Choosing N-representability conditions beyond P, Q and G: 7 electrons in 6 orbitals of Si₃⁺ as a flat ring with equal angles and spacing 3.25 Å

Si₃⁺, as a flat ring with equal angles and spacing 3.25 Å. It lies in the xz plane. We keep 7 electrons in 6 localized ROHF/6-31G orbitals of the doublet, and freeze the other 34. Filled in the mean field: 1 = s(Si2), 2 = s(Si3), 3 = πy(Si1–Si2–Si3). Half filled: 4 = px(Si1). Empty: 5 = πy*(Si2–Si3), 6 = py(Si1).

H = Σ h_pq E_pq + ½ Σ (pq|rs)(E_pq E_rs − δ_qr E_ps), where E_pq = a_p†a_q + b_p†b_q, and a and b annihilate up and down electrons. Our bounds are for this finite model, defined by these rounded integrals, with h_pq = h_qp, (pq|rs) = (qp|rs) = (rs|pq) and all others zero. Repulsion integrals under 2 were replaced by their mean field. All energies are in millihartree.
h11 = −2078, h22 = −2078, h33 = −1694, h44 = −1516, h55 = −1734, h66 = −1464, h14 = 5, h24 = −5, h36 = 103
(11|11) = 425, (11|22) = 150, (11|33) = 235, (11|44) = 168, (11|55) = 267, (11|66) = 170, (22|22) = 425, (22|33) = 235, (22|44) = 168, (22|55) = 267, (22|66) = 170, (33|33) = 223, (33|44) = 185, (33|55) = 237, (33|66) = 193, (44|44) = 328, (44|55) = 163, (44|66) = 287, (55|55) = 267, (55|66) = 169, (66|66) = 313
(13|13) = 29, (14|14) = 7, (15|15) = 43, (16|16) = 8, (23|23) = 29, (24|24) = 7, (25|25) = 43, (26|26) = 8, (34|34) = 4, (35|35) = 85, (36|36) = 42, (45|45) = 2, (46|46) = 16, (56|56) = 21
(11|14) = 20, (11|24) = 5, (11|35) = 99, (11|36) = −41, (11|56) = −49, (22|14) = −5, (22|24) = −20, (22|35) = −99, (22|36) = −41, (22|56) = 49, (33|12) = −2, (33|36) = −18, (44|12) = −4, (44|14) = −14, (44|24) = 14, (44|36) = 52, (55|12) = −2, (55|14) = 5, (55|24) = −5, (55|36) = −41, (66|12) = −3, (66|14) = −10, (66|24) = 10, (66|36) = 59
(13|15) = 35, (13|16) = −15, (13|23) = 2, (13|25) = −3, (13|45) = 2, (13|46) = −2, (14|35) = 8, (14|36) = −7, (14|56) = −4, (15|16) = −18, (15|23) = 3, (15|25) = −4, (15|45) = 2, (15|46) = −2, (23|25) = −35, (23|26) = −15, (23|45) = 2, (23|46) = 2, (24|35) = 8, (24|36) = 7, (24|56) = −4, (25|26) = 18, (25|45) = −2, (25|46) = −2, (34|46) = 6, (35|56) = −41

How cheaply can we bound the energy E of the lowest doublet to within 1.5? The variational 2-RDM (two-electron reduced density matrix) lower bound, or bootstrap, is a semidefinite program. Its unknowns are the one- and two-body moments (expectation values), and it minimizes ⟨H⟩ under conditions that the true state meets. The moments that it finds, the minimizer, need not be those of any state. They can be taken real, and averaged over spin rotations and the changes of orbitals' signs that leave H unchanged. For an open shell, averaging over rotations makes the program smaller but the bound weaker. We start with the sum rules ⟨N⟩ = 7, ⟨E_pq N⟩ = 7⟨E_pq⟩ and ⟨S²⟩ = ¾, and with ⟨O†O⟩ ≥ 0 for every O that removes two electrons (the P condition), adds two (Q) or moves one (G). At each step we try further conditions, going on to larger ones, up to a limit, if none gains much. We shortlist them by their results, and from that list keep the cheapest that meets the target, or else the cheapest that gains at least two thirds as much as the best.

For orbital 1, say, α1 = a1†a1, β1 = b1†b1, α1′ = 1 − α1, n1 = E11, m1 = 2 − n1, q1 = n1 − 1, S1 is its spin, and z1, s1 and d1 project on zero, single and double occupation. A configuration lists the number of electrons in each orbital. The upper bound comes from a truncated configuration-interaction (CI) trial state, here CI in the configurations 222100, 220120, 221101, 220102, 202120, 022120, 202111, 022111, 211201, 121201, 211210 and 121210, at −8806.19. Its main configurations, with their weights rounded down, are 222100 77.4%, 220120 20.4%, 221101 1.5%, 220102 0.18%, 202120 0.10%, 022120 0.10%. We build several such states with the help of full CI, which is affordable here, and pick one with a small error. Full CI also guides the search, by showing how much is left to gain. Numbers are computed in floating point unless they are called proved. Proved bounds are rounded outwards. Unproved energies and gains can be off by 1 in their last digit, as we round them so that they add up. Working uses the printed numbers, an expectation value given without working uses the unrounded moments, and a 0 may be a small number rounded.

Step 1. P, Q and G give −8812.40, which leaves a gap of 6.21. We show a few of the moments, rounded, in units of 10⁻⁴. We mostly pick ones that differ a lot from the trial state's, or that a test below depends on.
moment | meaning | trial state | minimizer
n6 | electrons in py(Si1) | 205 | 1405
s4 | px(Si1) singly occupied | 9995 | 9046
n5n6 | electrons in πy*(Si2–Si3) times electrons in py(Si1) | 11 | 1627
S3·S4 | spin correlation of πy(Si1–Si2–Si3) and px(Si1) | 38 | 292
S4·S5 | spin correlation of px(Si1) and πy*(Si2–Si3) | −1 | 239
E63 | an electron from πy(Si1–Si2–Si3) to py(Si1) | −1329 | −133
E63² | a pair from πy(Si1–Si2–Si3) to py(Si1) | −761 | −2938
Against the trial state, the minimizer changes the terms of H that move no electrons by +15.0. Among the others, it saves most on moving an electron from πy(Si1–Si2–Si3) to py(Si1) (−13.8), then a pair from πy(Si1–Si2–Si3) to py(Si1) (−9.1).

Erdahl's T2 condition is ⟨O†O + OO†⟩ ≥ 0 for any sum O of products of a creator followed by two annihilators. The three-body terms cancel. The negative eigenvalues of the whole T2 matrix, over spin orbitals, add up to −13774 in those units, with most weight on products of the orbitals 5†36 (11%), 6†35 (10%), 3†34 (7%) and 3†36 (5%).

To find the numbered tests, we scan thousands of simple inequalities at the minimizer, and pick a few that it breaks, favouring short ones with a large estimated gain. For contrast, we sometimes add one that it meets.

(1) This tests the amplitude for moving a pair from πy(Si1–Si2–Si3) to py(Si1) with the T2 operators u = b6†a3a5, v = b3†a3a5 and w = b3†a5a6, writing (u,v) for ⟨u†v + vu†⟩.
(u,u) = ⟨α3α5β6′ + α3′α5′β6⟩ = ⟨½ n5 − ¼ m3n5 + ¼ m3n6 − ¼ n5n6 + ⅓ S3·S5 + ⅓ S3·S6 + ⅓ S5·S6⟩ = ½(3594) − ¼(6734) + ¼(2432) − ¼(1627) + ⅓(−9) + ⅓(−284) + ⅓(−5) ≈ 215
(v,v) = ⟨α3β3′α5 + α3′β3α5′⟩ = ⟨½ m3 − z3 + ⅔ S3·S5⟩ = ½(3863) − 1798 + ⅔(−9) = 127.5
(w,w) = ⟨β3′α5α6 + β3α5′α6′⟩ = ⟨1 − ½ m3 − ½ n5 − ½ n6 + ¼ m3n5 + ¼ m3n6 + ¼ n5n6 + ⅓ S3·S5 + ⅓ S3·S6 + ⅓ S5·S6⟩ = 10000 − ½(3863) − ½(3594) − ½(1405) + ¼(6734) + ¼(2432) + ¼(1627) + ⅓(−9) + ⅓(−284) + ⅓(−5) ≈ 8168
(u,v) = ⟨b6†b3α3′ − b6†b3α5⟩ = ⟨½ E63m3 − ⅓ E63n5 − ⅙ E53E65⟩ = ½(−167) − ⅓(466) − ⅙(−36) ≈ −233
(u,w) = ⟨a6†b6†b3a3⟩ = ⟨½ E63²⟩ = ½(−2938) = −1469
(v,w) = ⟨a6†a3 − a6†a3β3′ − a6†a3α5⟩ = ⟨½ E63 − ½ E63m3 − ⅙ E63n5 + ⅙ E53E65⟩ = ½(−133) − ½(−167) − ⅙(466) + ⅙(−36) ≈ −67
For O = 7u + 5v + w, (O,O) = 49(215) + 25(127.5) + 8168 + 70(−233) + 14(−1469) + 10(−67) = −15655.5, which is impossible. The trial state gives 2209.

(2) While px(Si1) holds one electron, the other orbitals have spin 0 or 1, to make ½ in all. Then S4·S = ½(S² + S4² − (S − S4)²) is ¾ or −¼. So S4·S ≤ ¾ s4.
⟨S4·S⟩ = ⟨¾ s4 + S1·S4 + S2·S4 + S3·S4 + S4·S5 + S4·S6⟩ = ¾(9046) + (−45) + (−45) + 292 + 239 + (−169) = 7056.5
⟨¾ s4 − S4·S⟩ = ¾(9046) − 7056.5 = −272, which is impossible. The trial state gives 28.9.

Three sets in braces give the orbitals for each of O's three factors. Doublet or quartet limits O to that spin. We can ask that a few orbitals have a positive reduced density matrix, with only the electron numbers and spins that the other orbitals can complete. Its higher moments are new unknowns, shared with any other condition on those orbitals.
A condition's cost is its number of Lagrange multipliers: one for an equation or inequality, and r(r + 1)/2 for each spin block with r rows, which makes 2034 for P, Q and G. Its least eigenvalue is that of its matrix at the current minimizer, in the moments' units, with a row for each distinct product of operators. Its gain is the rise in the bound when we add it and solve again. A density matrix has a row for each allowed state. Higher moments are chosen to make the least eigenvalue as large as possible, even where kept conditions share them.
To search for good orbitals for a type of condition, we estimate the gains of many choices, solve with up to three of the most promising, and list the best. Other candidates may just take the orbitals of a numbered test. In all we solve with 15 conditions, and list 8.
condition | cost | least eigenvalue | gain
(1) alone | 1 | – | 0.63
(2) for every choice of orbitals | 6 | – | 0.33
(1) with any coefficients | 6 | −216 | 0.69
density matrix of {2,4} | 15 | −6.5 | 0.07
T2 on {3,6}†{5}{3,6} | 46 | −235 | 0.85
quartet T2 on {3,4,6}†{3,5,6}{4,5,6} | 171 | −282 | 0.91
doublet T2 on {3,4,6}†{5}{3,4,6} | 171 | −278 | 1.03
density matrices of {3,4,5} and {3,5,6} | 208 | −36 | 1.49
We keep doublet T2 on {3,4,6}†{5}{3,4,6}, and the gap falls to 5.18.

Step 2.
moment | meaning | trial state | minimizer
n5 | electrons in πy*(Si2–Si3) | 4147 | 3708
n6 | electrons in py(Si1) | 205 | 1355
z2 | s(Si3) empty | 16 | 54
S1·S4 | spin correlation of s(Si2) and px(Si1) | 0 | −61
E63 | an electron from πy(Si1–Si2–Si3) to py(Si1) | −1329 | −360

T1 is like T2, but for products of three annihilators. The negative eigenvalues of T1 add up to −1638, led by 336 (28%), 335 (18%), 345 (7%) and 556 (5%). Those of T2 add up to −8885, led by 5†36 (13%), 5†35 (8%), 6†35 (6%) and 3†35 (6%).

(3) W = 2 S2·S4 + S1·S2 vanishes unless s(Si3) has an unpaired electron. If only orbital 4 has one too, W ≥ −3/2, and if only 1 has, W ≥ −¾. If both have, W is ¾ in the quartet and −¾ ± ½√3 in the doublets. So, rounding down, W ≥ −(13/8) s2.
⟨(13/8) s2 + 2 S2·S4 + S1·S2⟩ = (13/8)(28) + 2(−61) + (−4) = −80.5, which is impossible. The trial state gives 4.

(4) This tests the amplitude for moving an electron from πy(Si1–Si2–Si3) to py(Si1) with the T2 operators u = b5†a3a5 and v = b5†a5a6.
(u,u) = ⟨α3α5β5′ + α3′α5′β5⟩ = ⟨½ n5 − d5 + ⅔ S3·S5⟩ = ½(3708) − 1775 + ⅔(−71) ≈ 32
(v,v) = ⟨α5β5′α6 + α5′β5α6′⟩ = ⟨½ n5 − d5 + ⅔ S5·S6⟩ = ½(3708) − 1775 + ⅔(−163) ≈ −29.7, which is already impossible
(u,v) = ⟨−a6†a3α5 + a6†a3β5⟩ = ⟨⅙ E63n5 + ⅓ E53E65⟩ = ⅙(512) + ⅓(148) ≈ 135
For O = u − v, (O,O) = 32 + (−29.7) − 2(135) ≈ −268, which is impossible. The trial state gives 6.9.

(5) An odd number of electrons in px(Si1) leaves a net spin. With Y = q4 and T = 2 S1 + 2 S2 + S4, Y + 2Tz is odd, so its square is at least 1, and averaging over rotations gives 3Y² + 4T² ≥ 3.
⟨Y²⟩ = ⟨1 − s4⟩ = 10000 − 9161 = 839
⟨T²⟩ = ⟨3 s1 + 3 s2 + ¾ s4 + 8 S1·S2 + 4 S1·S4 + 4 S2·S4⟩ = 3(28) + 3(28) + ¾(9161) + 8(−4) + 4(−61) + 4(−61) ≈ 6519
⟨3Y² + 4T² − 3⟩ = 3(839) + 4(6519) − 30000 = −1407, which is impossible. The trial state gives 60.

Braces limit O to some orbitals.
We solve with 14 conditions, and list 10.
condition | cost | least eigenvalue | gain
(3) alone | 1 | – | 0.05
(5) for every choice of orbitals | 60 | – | 0.17
(4) for every choice of orbitals | 60 | – | 0.25
density matrix of {3,4,6} | 104 | −13 | 1.40
density matrix of {1,2,4} | 104 | −2.4 | 0.24
(3) for every choice of orbitals | 120 | – | 0.18
T2 on {3,5}†{3,5}{3,5,6} | 157 | −248 | 0.37
T1 on {3,5}{1,3,6}{1,5,6} | 181 | −267 | 0.86
density matrices of {3,4,5} and {3,5,6} | 208 | −36 | 0.68
T1 on {1,3,5,6} | 220 | −267 | 0.88
We keep the density matrix of {3,4,6}, and the gap falls to 3.78.

Step 3.
moment | meaning | trial state | minimizer
q4 | excess electrons in px(Si1) | 5 | −273
s4 | px(Si1) singly occupied | 9995 | 9709
z1 | s(Si2) empty | 16 | 45
S1·S4 | spin correlation of s(Si2) and px(Si1) | 0 | −48
E63 | an electron from πy(Si1–Si2–Si3) to py(Si1) | −1329 | −693

The negative eigenvalues of T1 add up to −940, led by 336 (16%), 335 (8%), 345 (8%) and 135 (7%). Those of T2 add up to −4505, led by 5†36 (10%), 5†35 (5%), 3†35 (3%) and 1†14 (3%).

(6) The spin of px(Si1) can couple to s(Si2) only while that holds one electron, and S1·S4 is −¾ in a singlet and ¼ in a triplet. So S1·S4 ≥ −¾ s1.
⟨¾ s1 + S1·S4⟩ = ¾(23) + (−48) ≈ −31, which is impossible. The trial state gives 1.9.

T2′ extends T2 by letting each of its two squares add its own single annihilators, on any of the same orbitals, to O.
We solve with 15 conditions, and list 8.
condition | cost | least eigenvalue | gain
(6) for every choice of orbitals | 30 | – | 0.10
T1 on {3,5,6} | 37 | −77 | 0.05
density matrix of {1,2,4} | 104 | −3.4 | 0.28
doublet T2 on {5,6}†{3,5,6}{3,5,6} | 171 | −50 | 0.07
T1 on {3,5}{3,5}{1,2,4,5,6} | 181 | −76 | 0.07
T2′ on {1,2,4}†{4}{1,2} | 192 | −54 | 0.20
T1 on {1,3,5,6} | 220 | −84 | 0.40
T1 on {3,5,6}{3,5,6}{1,2,5,6} | 379 | −77 | 0.97
We keep T1 on {3,5,6}{3,5,6}{1,2,5,6}, and the gap falls to 2.81.

Step 4.
moment | meaning | trial state | minimizer
q4 | excess electrons in px(Si1) | 5 | −124
s4 | px(Si1) singly occupied | 9995 | 9856
z1 | s(Si2) empty | 16 | 35
S1·S4 | spin correlation of s(Si2) and px(Si1) | 0 | −46
E63² | a pair from πy(Si1–Si2–Si3) to py(Si1) | −761 | −1230
Against the trial state, the minimizer changes the terms of H that move no electrons by +3.56. Among the others, it saves most on moving a pair from πy(Si1–Si2–Si3) to py(Si1) (−1.97), then an electron from πy(Si1–Si2–Si3) to py(Si1) (−1.69), then a pair from s(Si2) to πy*(Si2–Si3) (−0.84).

The negative eigenvalues of T1 add up to −440, led by 355 (17%), 345 (13%), 135 (6%) and 235 (6%). Those of T2 add up to −2044, led by 1†14 (6%), 2†24 (6%), 6†55 (3%) and 1†13 (3%).

(7) The spin of s(Si2) can't pair fully with px(Si1) and py(Si1) at once. They have spin j ≤ 1, and its product with a spin ½ is at least −(j + 1)/2. So S1·(S4 + S6) ≥ −s1.
⟨s1 + S1·S4 + S1·S6⟩ = 14 + (−46) + (−5) = −37, which is impossible. The trial state gives 2.6.

(8) Let T = S1 + S2 + S4 + S6, the spin of s(Si2), s(Si3), px(Si1) and py(Si1), and X = s4 − s1 − s2 − s6. If just 4 is singly occupied, X = 1 and a spin is left over, so T² ≥ ¾. Otherwise X ≤ 0. So T² ≥ ¾X.
⟨T² − ¾X⟩ = ⟨(3/2) s1 + (3/2) s2 + (3/2) s6 + 2 S1·S2 + 2 S1·S4 + 2 S1·S6 + 2 S2·S4 + 2 S2·S6 + 2 S4·S6⟩ = (3/2)(14) + (3/2)(14) + (3/2)(239) + 2(−1) + 2(−46) + 2(−5) + 2(−46) + 2(−5) + 2(−88) = 18.5, so it holds. The trial state gives 128.

We solve with 29 conditions, and list 12. From a long list like this one we also drop some at random, but never the best of all.
condition | cost | least eigenvalue | gain
(7) alone | 1 | – | 0.05
(8) alone | 1 | – | 0.00
T1 on {1,2,4} | 37 | −5.2 | 0.00
density matrix of {1,4,6} | 104 | −1.8 | 0.07
density matrix of {1,2,4} | 104 | −2.2 | 0.23
T1 on {1,3,5,6} | 220 | −15 | 0.02
doublet T2 on {3,5,6} | 378 | −32 | 0.02
T2′ on {1,2,4} | 606 | −35 | 0.21
quartet T2 on {1,2,3,4,5}†{1,3,4,6}{2,3,4,6} | 1275 | −37 | 0.39
density matrices of {1,2,3,4} and {1,2,4,5} | 1692 | −1.0 | 0.36
all of T1 | 2695 | −54 | 0.82
T2 on {1,2,3,4}†{1,2}{2,3,4,5,6} | 3592 | −36 | 0.43
The last addition has cut the gain of T1 on {1,3,5,6} from 0.40 to 0.02. We keep all of T1, and the gap falls to 1.99.

Step 5.
moment | meaning | trial state | minimizer
q4 | excess electrons in px(Si1) | 5 | −67
s4 | px(Si1) singly occupied | 9995 | 9918
n5n6 | electrons in πy*(Si2–Si3) times electrons in py(Si1) | 11 | 130
E63 | an electron from πy(Si1–Si2–Si3) to py(Si1) | −1329 | −1040
E63² | a pair from πy(Si1–Si2–Si3) to py(Si1) | −761 | −1071

The whole T1 matrix has hardly any negative part. The negative eigenvalues of T2 add up to −695, led by 1†14 (8%), 2†24 (8%), 1†13 (6%) and 2†23 (6%).

We solve with 9 conditions, and list 6.
condition | cost | least eigenvalue | gain
density matrix of {2,3,4,6} | 846 | −0.32 | 0.17
T1 on {1,2,3,4,5} | 875 | 2.4 | 0.00
quartet T2 on {1,2,3,4,5}†{1,3,4,5,6}{2,3,4,5,6} | 2850 | −14 | 0.23
quartet T2 on {1,2,3,4,6}†{1,3,4,5,6}{2,3,4,5,6} | 2850 | −19 | 0.24
T2 on {1,2,3,4}†{1,2}{2,3,4,5,6} | 3592 | −13 | 0.17
all of T2′ | 30201 | −52 | 0.93
We keep all of T2′, and the gap falls to 1.06.

These five additions cost 33550, and meet the target. Leaving out each addition in turn would lose 0.00, 0.15, 0.00, 0.04 and 0.93. So all of T1, the costliest that the target can spare, could now be dropped, which would save 2695 and leave a gap of 1.10. For comparison, P, Q and G would leave 2.90 with all of T1 at a cost of 2695, or 2.03 with all of T2′ at a cost of 30201.

For the member of the multiplet with Sz = S, which S₊ annihilates, instead of the average over rotations, P, Q and G alone would cost 5772 and leave an energy gap of 3.87.

For the conditions that we kept, the Lagrange multipliers write H as a constant plus terms with nonnegative expectation values (a sum-of-squares certificate, too long to print). Rounding them and the trial state, checking in exact arithmetic and rounding the result outwards proves −8807.26 ≤ E ≤ −8806.19.
Evaluating the certificate in the trial state shows where the remaining gap is, rounded so as to add up: 0.02 in P, 0.16 in Q, 0.02 in G, 0.07 in the density matrix of {3,4,6}, 0.14 in all of T1 and 0.65 in all of T2′. The other conditions have under 0.01 each. Full CI gives −8807.01, so 0.82 of the gap is the trial state's own error.